Testing whether energies add for a sech-type well on the line

(a) A particle on the line has H = −d²/dx² + V with V = −4 sech²x − sech⁴x (ħ²/2m = 1). E₀ is its lowest energy. The ground state has no node, so work among even states. Put y = sech²x ∈ (0, 1], so that y′ = −2y tanh x, tanh²x = 1 − y and V = −4y − y². Let e₁ and e₂ be the corresponding energies with V replaced by V₁ = −y² and by V₂ = −4y. Prove or refute the claim E₀ ≥ e₁ + e₂.
(b) As in (a), with V = −20 sech²x − sech⁴x (which becomes −20y − y²) and V₂ = −20y.

Bounds are rounded outwards (lower ones down, upper ones up). Percentages and bounds on e₁ + e₂ come from the rounded numbers as printed.

(a) Adding the two Hamiltonians counts the kinetic energy twice, so the claim is not automatic. For real W(x), integrating ‖ψ′ + Wψ‖² by parts gives H = A†A + U, with A = d/dx + W and U = V + W′ − W². As A†A ≥ 0, H ≥ inf U, and a number lies under U if the difference can be written with no negative term.

For V₁. With W = a tanh x, U = −a² + (a² + a)y − y², and inf U is largest near a = 0.618. For W = (5/8) tanh x,
  W′ = 5y/8 and W² = 25/64 − 25y/64
  U = −25/64 + 65y/64 − y²
  U + 25/64 = 65y/64 − y² = y(65/64 − y) ≥ 0
so e₁ ≥ −25/64 > −0.40.

For V₂. With W = a tanh x, U = −a² + (a² + a − 4)y, and inf U is largest near a = 1.56. For W = (25/16) tanh x,
  W′ = 25y/16 and W² = 625/256 − 625y/256
  U = y/256 − 625/256
  U + 625/256 = y/256 ≥ 0
so e₂ ≥ −625/256 > −2.45.

For V. The state ψ = (sech x)^a has ⟨yⁿ⁺¹⟩/⟨yⁿ⟩ = 2(a + n)/(2a + 2n + 1), and kinetic energy a²/(2a + 1). So ⟨H⟩ = a²/(2a + 1) − 8a/(2a + 1) − 4a(a + 1)/((2a + 1)(2a + 3)), which has a minimum near a = 1.84, and a = 2 gives E₀ ≤ 4/5 − 16/5 − 24/35 = −108/35 < −3.08.

So E₀ ≤ −3.08 < −2.85 ≤ e₁ + e₂, and the claim is false. Numerically (uncertified) e₁ ≈ −0.254, e₂ ≈ −2.438 and E₀ ≈ −3.091, so the sum is off by 21% of the zero-point energy (1.91).

(b) For V₁. With W = a tanh x, U = −a² + (a² + a)y − y², and inf U is largest near a = 0.618. For W = (3/5) tanh x,
  W′ = 3y/5 and W² = 9/25 − 9y/25
  U = −9/25 + 24y/25 − y²
  U + 2/5 = 1/25 + 24y/25 − y² = (1 − y)(1/25 + y) ≥ 0
so e₁ ≥ −2/5 = −0.4.

For V₂. With W = a tanh x, U = −a² + (a² + a − 20)y, and inf U is largest near a = 4.00. For W = 4 tanh x,
  W′ = 4y and W² = 16 − 16y
  U = −16
so e₂ ≥ −16.

For V. The state ψ = (sech x)^a has ⟨yⁿ⁺¹⟩/⟨yⁿ⟩ = 2(a + n)/(2a + 2n + 1), and kinetic energy a²/(2a + 1). So ⟨H⟩ = a²/(2a + 1) − 40a/(2a + 1) − 4a(a + 1)/((2a + 1)(2a + 3)), which has a minimum near a = 4.17, and a = 4 gives E₀ ≤ 16/9 − 160/9 − 80/99 = −1664/99 < −16.80.

So E₀ ≤ −16.80 < −16.40 ≤ e₁ + e₂, and the claim is false. Numerically (uncertified) e₁ ≈ −0.254, e₂ ≈ −16.000 and E₀ ≈ −16.811, so the sum is off by 13% of the zero-point energy (4.19).